Weighted clusters for the spin-1/2 XY model on the rhombus-decorated trellis lattice, J = (1, 1, 1), Δ = 0

Spins 1/2 sit on the infinite trellis lattice with every bond replaced by two paths of two bonds. Its 2D cell has twelve sites (A1, A2, B1 to B4, C1 to C4, D1, D2), and B1(1,0) is B1 shifted by (1,0) cells. Each cell's 20 bonds form three symmetry classes:
class 1, J₁ = 1: A1–B1, A1–B1(1,0), A1–B2, A1–B2(−1,0), A2–B3, A2–B3(1,0), A2–B4, A2–B4(1,0) (making one-dimensional strands)
class 2, J₂ = 1: A1–C1, A1–C2, A1–C3, A1–C4(1,0), A2–C1(−1,0), A2–C2, A2–C3, A2–C4 (making one-dimensional strands)
class 3, J₃ = 1: A1–D1(0,1), A1–D2(0,1), A2–D1, A2–D2 (making squares)
H = Σ J (SˣᵢSˣⱼ + SʸᵢSʸⱼ + Δ SᶻᵢSᶻⱼ) counts each bond once, with Δ = 0 and ħ = 1. Bound the ground-state energy per site, e.

Bounds are rounded outwards (lower ones down, upper ones up), and a tiny safety margin can shift even round values. Gaps and percentages come from the printed numbers.

Let t₁, t₂, t₃ be the means of ⟨SˣSˣ + SʸSʸ⟩ over each class and z₁, z₂, z₃ those of ⟨SᶻSᶻ⟩ over each class. Then e = (2/3)t₁ + (2/3)t₂ + (1/3)t₃. One bond splits by its total Sᶻ, with levels −0.5, 0.5, 0. Term by term, e ≥ −(5/3) × 0.5 > −0.8334.

Any state bounds e from above. These repeat a unit along the given cell vectors, perhaps with commuting or disjoint gates on top, so that interval arithmetic can evaluate them on the infinite lattice.
optimized unit | repeated by | e ≤
twelve unentangled spins | (1,0) (0,1) | −0.4166
twelve spins with 20 commuting gates exp(−iθSᶻSᶻ), one a bond, in local axes | (1,0) (0,1) | −0.4377
one 12-site cluster | (1,0) (0,1) | −0.4300
two 12-site clusters joined by four 4-site gates | (1,0) (1,−2) | −0.4364

For Anderson's cluster bound, spread one cell's total couplings, 8 for t₁, 8 for t₂, 4 for t₃, 0 for z₁, 0 for z₂ and 0 for z₃, over the matching terms in a cluster, to make an operator W. Averaged over its symmetry copies, ⟨W⟩ = 12e in the ground state, so e ≥ λ/12 for its lowest eigenvalue λ. The weights can be tuned, and other terms added with weights that cancel over equivalent places, since neither changes that average. These are six of 50 clusters tried with tuned weights, each the best trade-off of bound and simplicity in its size range, except V, picked as a weaker contrast:
I, a class-3 bond with four of its ten neighbours: A1, D1(0,1), B2, B2(−1,0), C3, C4(1,0)
II, a class-3 bond with six of its ten neighbours: A1, D1(0,1), B2, B2(−1,0), C3, C4(1,0), C1, C2
III, a class-3 bond with eight of its ten neighbours: A1, D1(0,1), B2, B2(−1,0), C3, C4(1,0), B1, B1(1,0), C1, C2
IV, A1 with its ten neighbours and one further site: A1, D1(0,1), D2(0,1), A2(0,1), C1, C2, C3, C4(1,0), B1, B2, B1(1,0), B2(−1,0)
V, a class-2 square with eight of its 16 neighbours: A1, C2, A2, C3, B1, B2(−1,0), B3(1,0), B4(1,0), D1, D2, D1(0,1), D2(0,1)
VI, A1 with its ten neighbours and three further sites: A1, D1(0,1), D2(0,1), A2(0,1), C1, C2, C3, C4(1,0), A2, A2(1,0), B1, B2, B1(1,0), B2(−1,0)

The table has certified lower bounds on e, with the number of free weights in brackets. The gap is from a row's best bound to the best trial state's energy, relative to that energy's magnitude, 0.4377.
cluster | sites | bonds by class | equal weights | tuned weights | added pair terms | added four-site terms | gap | seconds
I | 6 | 2+2+1 | −0.5001 | none free | none free | none free | 14% | 0.1
II | 8 | 2+4+1 | −0.4805 | −0.4805 (2) | −0.4805 (4) | −0.4805 (15) | 9.8% | 0.4
III | 10 | 4+4+1 | −0.4653 | −0.4653 (4) | −0.4653 (16) | not run | 6.3% | 0.3
IV | 12 | 4+4+4 | −0.4665 | −0.4565 (2) | none free | not run | 4.3% | 0.8
V | 12 | 4+4+4 | −0.4754 | none free | none free | not run | 8.6% | 0.3
VI | 14 | 4+8+4 | −0.4814 | −0.4542 (4) | none free | not run | 3.8% | 5
On VI, tuned weights close 62% of the gap from −0.4814 and added pair terms none. The 10 sites of III beat the 12 of V by 0.0101.

Number the sites of IV from 1 to 12. Each row's terms share its weight evenly.
for | terms | equal weight | mean in a ground state of that W | tuned weight
t₁ | 1–9, 1–10, 1–11, 1–12 | 8 | −0.278 | 8
t₂ | 1–5, 1–6, 1–7, 1–8 | 8 | −0.278 | 8
t₃ | 1–2, 1–3 | 2 | −0.233 | 3.1
t₃ | 2–4, 3–4 | 2 | −0.341 | 0.9
z₁ | 1–9, 1–10, 1–11, 1–12 | 0 | −0.028 | 0
z₂ | 1–5, 1–6, 1–7, 1–8 | 0 | −0.028 | 0
z₃ | 1–2, 1–3 | 0 | −0.011 | 1
z₃ | 2–4, 3–4 | 0 | −0.107 | −1
Equal weights let t₃ be −0.341 on 2–4 but −0.233 on the equivalent 1–2. Tuning gives these two terms the weights 0.45 and 1.6, and both means become −0.274 in a mixture of the tuned W's lowest states. For total Sᶻ = 0, 1, 2, 3, 4, W's lowest levels are −5.4772, −5.4288, −5.2534, −4.8997, −4.2997, and no other sector goes below the least of them. With these rounded weights, interval Cholesky factorization proves W ≥ −5.4773, so e ≥ −0.4565.

The best lower bound is the table's entry for VI with tuned weights, whose certificate isn't printed. So −0.4542 ≤ e ≤ −0.4377, which is 0.0211 to 0.0376 below the unentangled state's −0.4166. Quantum Monte Carlo on 864 sites at temperature 1/40 gives an uncertified −0.4415 ± 0.0001, 77% of the way from the lower bound to the upper.
uncertified mean | optimum of cluster VI | best trial state | difference × coefficient in e
t₁ | −0.2743 | −0.2626 | 0.0078
t₂ | −0.2713 | −0.2626 | 0.0058
t₃ | −0.2713 | −0.2626 | 0.0029
z₁ | −0.0262 | −0.0245 | 0.0000
z₂ | −0.0246 | −0.0245 | 0.0000
z₃ | −0.0246 | −0.0245 | 0.0000
The last column adds up to 0.0165, which is cluster VI's gap.

Retuning cluster IV, without added terms, at other values of Δ gives these bounds, beside some of its uncertified means:
Δ | e ≥ | z₁ | z₂ | z₃
−0.6 | −0.4322 | −0.02 | −0.02 | −0.02
−0.4 | −0.4401 | −0.02 | −0.02 | −0.02
−0.2 | −0.4482 | −0.02 | −0.02 | −0.02
0.2 | −0.4649 | −0.03 | −0.03 | −0.03
0.4 | −0.4735 | −0.03 | −0.03 | −0.03
0.8 | −0.4910 | −0.03 | −0.03 | −0.03
Used as a trial state at another Δ, the original ground state has energy e + ((2/3)z₁ + (2/3)z₂ + (1/3)z₃)(Δ), which can't be below that row's bound. Since e ≤ −0.4377, Δ = 0.8 gives (2/3)z₁ + (2/3)z₂ + (1/3)z₃ ≥ (−0.4910 + 0.4377)/0.8 ≥ −0.067 and Δ = −0.6 gives (2/3)z₁ + (2/3)z₂ + (1/3)z₃ ≤ (−0.4322 + 0.4377)/(−0.6) ≤ −0.009.